Three-index conditions on a few orbitals: triplet VN, (10e, 10o)

The bond length is set to 1.54 Å. H is the Coulomb Hamiltonian of 10 electrons in the 10 natural orbitals of a ³A₁ CASSCF/def2-TZVP solution, with 10 inner orbitals (6 a₁, 2 b₁, 2 b₂) kept full. This finite model is defined by its integrals in double precision, and its lower bounds say nothing about the continuum.

Orbitals (C2v labels; main atomic weights; outer means beyond the valence shells):
1 (a₁): N 2sσ
2 (a₁): σ; N 2p 56%, V 3d 42%
3 (b₁), 4 (b₂): π; N 2p 61%, V 3d 38%
5 (a₁): V 4sσ
6 (a₁): V 3dδ
7 (b₁), 8 (b₂): π*; V 3d 59%, N 2p 39%
9 (a₁): σ*; V 3d 45%, N 2p 40%
10 (a₂): outer N dδ

The determinant Φ with occupations |2222110000⟩ and unpaired spins up lies at −997.1783 hartree. E is H's lowest triplet eigenvalue, in millihartree (mEh) from there, and −E will be called the correlation energy. On which orbitals must T1 and T2′ be imposed to mend the DQG lower bound?

Energy bounds are rounded outwards (lower ones down, upper ones up). The gaps and percentages that follow come from the printed numbers.

⟨H⟩ is linear in the one- and two-electron density matrices (the moments), so its minimum under conditions that every state obeys is a lower bound, here certified in interval arithmetic. The minimizing moments are called the optimum. With annihilators a, occupations n = a†a and their total N, ⟨B†B⟩ ≥ 0 for any linear combination B of monomials aa (D), a†a† (Q) or a†a (G). For aaa (T1) or a†aa (T2), the three-electron terms cancel in ⟨B†B + BB†⟩ ≥ 0. T2′ is ⟨B†B + CC†⟩ ≥ 0, where C is of type a†aa and B adds single annihilators to it. The moments are averaged over the triplet (Ψ's below, too), and obey the sum rules ⟨S²⟩ = 2 and ⟨X(N − 10)⟩ = 0 for X = 1 or a†a.

Full CI (7,344 ³A₁ functions) gives a state Ψ with the leading weights |2222110000⟩ 0.849, |2211111100⟩ 0.022, |2112111010⟩ 0.021, |2121110110⟩ 0.021, |2202112000⟩ 0.016, |2220110200⟩ 0.016 and occupations 1.991, 1.905, 1.896, 1.896, 1.002, 1.000, 0.105, 0.105, 0.095, 0.005. Ψ proves E ≤ −236.17 and is numerically exact, so a lower bound's gap to that is its own slack. DQG gives E ≥ −275.7 in 0.6 s, a gap of 39.53 mEh, or 17% of the correlation energy.

Restricted to k orbitals, T1 and T2′ are matrices with one row for each operator, or k(2k² − k + 1) spin-adapted rows. The DQG optimum, with (uncertified) occupations 1.984, 1.882, 1.866, 1.866, 1.020, 0.999, 0.131, 0.131, 0.111, 0.012, violates them by over 10⁻⁵ on 25 of the 45 pairs, 104 of the 120 triples and 209 of the 210 quadruples of orbitals. An eigenvalue is the least value of a condition's mean square over B with coefficients of norm 1. Each line below adds the conditions on one of the most violated sets to DQG, or on all sets of a size at once, as separate matrices.
orbitals | rows | lowest eigenvalue | E ≥ | DQG gap closed
{3,6} | 14 | −0.0094 | −275.5 | 0.5%
{4,6} | 14 | −0.0094 | −275.5 | 0.5%
{2,6,9} | 48 | −0.024 | −274.9 | 2.0%
{3,6,7} | 48 | −0.022 | −274.8 | 2.3%
{4,6,8} | 48 | −0.022 | −274.8 | 2.3%
{2,5,6,9} | 116 | −0.038 | −274.3 | 3.5%
{3,5,6,7} | 116 | −0.026 | −274.4 | 3.3%
{4,5,6,8} | 116 | −0.026 | −274.4 | 3.3%
{2,6,7,9} | 116 | −0.025 | −274.5 | 3.0%
all pairs | 630 | – | −274.8 | 2.3%
all triples | 5760 | – | −268.7 | 18%

Now grow the best of those quadruples, 2 [σ], 5 [V 4sσ], 6 [V 3dδ] and 9 [σ*], by adding each time the orbital that exposes the lowest eigenvalue. The DQG optimum violates T1 on the set. For B = a₉↑a₅↑a₂↑ (braces are anticommutators), {B†, B} = n₂↑n₅↑n₉↑ + (1−n₂↑)(1−n₅↑)(1−n₉↑) = 1 − n₂↑ − n₅↑ − n₉↑ + n₂↑n₅↑ + n₂↑n₉↑ + n₅↑n₉↑ has the mean 0.004 in Ψ, but −0.009 in that optimum.
The DQG optimum violates T2′ on the set. Take B₁ = a†₆↓a₉↑a₆↑ and B₂ = a†₉↓a₉↑a₂↑.
rounded mean of | Ψ | DQG
{B₁†, B₁} = n₆↑(1−n₆↓)n₉↑ + (1−n₆↑)n₆↓(1−n₉↑) = n₆↓ − n₆↑n₆↓ + n₆↑n₉↑ − n₆↓n₉↑ | 0.499 | 0.497
{B₂†, B₂} = n₂↑n₉↑(1−n₉↓) + (1−n₂↑)(1−n₉↑)n₉↓ | 0.007 | 0.000
{B₁†, B₂} = −[n₉↑ + (1−n₉↑)]a†₆↑a†₉↓a₆↓a₂↑ = −a†₆↑a†₉↓a₆↓a₂↑ | 0.033 | 0.063
In the last column B₂ has a mean square of about zero, which by Cauchy–Schwarz leaves no room for such a cross term. For B = B₁ − 5B₂, ⟨B†B + BB†⟩ = 0.497 + 25×0.000 − 10×0.063 = −0.133, against 0.344 in Ψ. With 116 rows on {2,5,6,9} (0.7 s), E ≥ −274.3: 3.5% of the DQG gap is closed.

Adding orbital 1, 3, 4, 7, 8 or 10 would expose an eigenvalue of −0.0078, −0.017, −0.017, −0.015, −0.015 or −0.0039, so 3 [π] is next. The previous optimum violates T1 on the enlarged set. Take B₁ = a₆↓a₅↑a₃↑, B₂ = a₆↑a₅↓a₃↑ and B₃ = a₅↓a₅↑a₃↑.
rounded mean of | Ψ | optimum
{B₁†, B₁} = n₃↑n₅↑n₆↓ + (1−n₃↑)(1−n₅↑)(1−n₆↓) = 1 − n₃↑ − n₅↑ − n₆↓ + n₃↑n₅↑ + n₃↑n₆↓ + n₅↑n₆↓ | 0.170 | 0.172
{B₂†, B₂} = n₃↑n₅↓n₆↑ + (1−n₃↑)(1−n₅↓)(1−n₆↑) | 0.167 | 0.166
{B₃†, B₃} = n₃↑n₅↑n₅↓ + (1−n₃↑)(1−n₅↑)(1−n₅↓) | 0.002 | −0.001
{B₁†, B₂} = [n₃↑ + (1−n₃↑)]a†₅↑a†₆↓a₆↑a₅↓ = a†₅↑a†₆↓a₆↑a₅↓ | 0.164 | 0.162
{B₁†, B₃} = [n₃↑n₅↑ − (1−n₃↑)(1−n₅↑)]a†₆↓a₅↓ = −(1 − n₃↑ − n₅↑)a†₆↓a₅↓ | 0.000 | −0.007
{B₂†, B₃} = −[n₃↑n₅↓ − (1−n₃↑)(1−n₅↓)]a†₆↑a₅↑ = (1 − n₃↑ − n₅↓)a†₆↑a₅↑ | 0.000 | 0.005
The last column's −0.001 for B₃ is already impossible, and the cross terms make it worse. For B = B₁ − B₂ + 2B₃, ⟨B†B + BB†⟩ = 0.172 + 0.166 − 4×0.001 − 2×0.162 − 4×0.007 − 4×0.005 = −0.038, against 0.017 in Ψ.
The previous optimum violates T2′ on the enlarged set. For B = a†₃↓a₆↓a₆↑, {B†, B} = (1−n₃↓)n₆↑n₆↓ + n₃↓(1−n₆↑)(1−n₆↓) = n₃↓ − n₃↓n₆↑ − n₃↓n₆↓ + n₆↑n₆↓ has the rounded mean 0.000 in Ψ, but −0.010 in that optimum. With 230 rows on {2,3,5,6,9} (0.8 s), E ≥ −273.8: 4.8% of the DQG gap is closed.

Adding orbital 1, 4, 7, 8 or 10 would expose an eigenvalue of −0.0085, −0.014, −0.032, −0.012 or −0.0039, so 7 [π*] is next. The previous optimum violates T1 on the enlarged set. Take B₁ = a₇↓a₇↑a₆↑ and B₂ = a₇↑a₆↓a₃↑.
rounded mean of | Ψ | optimum
{B₁†, B₁} = n₆↑n₇↑n₇↓ + (1−n₆↑)(1−n₇↑)(1−n₇↓) = 1 − n₆↑ − n₇↑ − n₇↓ + n₆↑n₇↑ + n₆↑n₇↓ + n₇↑n₇↓ | 0.471 | 0.462
{B₂†, B₂} = n₃↑n₆↓n₇↑ + (1−n₃↑)(1−n₆↓)(1−n₇↑) | 0.008 | 0.003
{B₁†, B₂} = −[n₇↑ + (1−n₇↑)]a†₆↑a†₇↓a₆↓a₃↑ = −a†₆↑a†₇↓a₆↓a₃↑ | 0.039 | 0.069
In the last column the cross term's size exceeds the Cauchy–Schwarz limit √(0.462×0.003) = 0.037. For B = B₁ − 5B₂, ⟨B†B + BB†⟩ = 0.462 + 25×0.003 − 10×0.069 = −0.153, against 0.281 in Ψ.
The previous optimum violates T2′ on the enlarged set. Take B₁ = a†₆↓a₃↓a₃↑ and B₂ = a†₆↑a₇↑a₃↑.
rounded mean of | Ψ | optimum
{B₁†, B₁} = n₃↑n₃↓(1−n₆↓) + (1−n₃↑)(1−n₃↓)n₆↓ = n₆↓ + n₃↑n₃↓ − n₃↑n₆↓ − n₃↓n₆↓ | 0.471 | 0.463
{B₂†, B₂} = n₃↑(1−n₆↑)n₇↑ + (1−n₃↑)n₆↑(1−n₇↑) | 0.008 | 0.004
{B₁†, B₂} = [n₃↑ + (1−n₃↑)]a†₃↓a†₆↑a₇↑a₆↓ = a†₃↓a†₆↑a₇↑a₆↓ | −0.039 | −0.069
In the last column the cross term's size exceeds the Cauchy–Schwarz limit √(0.463×0.004) = 0.043. For B = B₁ + 5B₂, ⟨B†B + BB†⟩ = 0.463 + 25×0.004 − 10×0.069 = −0.127, against 0.281 in Ψ. With 402 rows on {2,3,5,6,7,9} (1.4 s), E ≥ −271.1: 12% of the DQG gap is closed.

Adding orbital 1, 4, 8 or 10 would expose an eigenvalue of −0.0093, −0.0098, −0.011 or −0.0044, so 8 [π*] is next. With 644 rows on {2,3,5,6,7,8,9} (1.6 s), E ≥ −269.2: 16% of the DQG gap is closed.

Adding orbital 1, 4 or 10 would expose an eigenvalue of −0.011, −0.030 or −0.0050, so 4 [π] is next. With 968 rows on {2,3,4,5,6,7,8,9} (2.8 s), E ≥ −261.8: 35% of the DQG gap is closed.

Adding orbital 1 or 10 would expose an eigenvalue of −0.014 or −0.0071, so 1 [N 2sσ] is next. With 1,386 rows on {1,2,3,4,5,6,7,8,9} (6.4 s), E ≥ −252.81: 58% of the DQG gap is closed.

Orbital 10 [outer N dδ] comes last. With 1,910 rows on {1,2,3,4,5,6,7,8,9,10} (12 s), E ≥ −240.75: 88% of the DQG gap is closed, and 4.58 mEh (1.9% of the correlation energy) is left.

Leaving one orbital out loses part of the full gain, from DQG to T1 and T2′ on all orbitals:
orbital | occupation in Ψ | E ≥ | share of the full gain lost
1 [N 2sσ] | 1.991 | −256.7 | 46%
2 [σ] | 1.905 | −257.0 | 46%
3 [π] | 1.896 | −258.7 | 51%
4 [π] | 1.896 | −258.7 | 51%
5 [V 4sσ] | 1.002 | −248.13 | 21%
6 [V 3dδ] | 1.000 | −253.06 | 35%
7 [π*] | 0.105 | −257.9 | 49%
8 [π*] | 0.105 | −257.9 | 49%
9 [σ*] | 0.095 | −258.3 | 50%
10 [outer N dδ] | 0.005 | −252.81 | 35%

So 9 of the 10 orbitals, with 73% of the rows, bring 65% of what all 10 gain.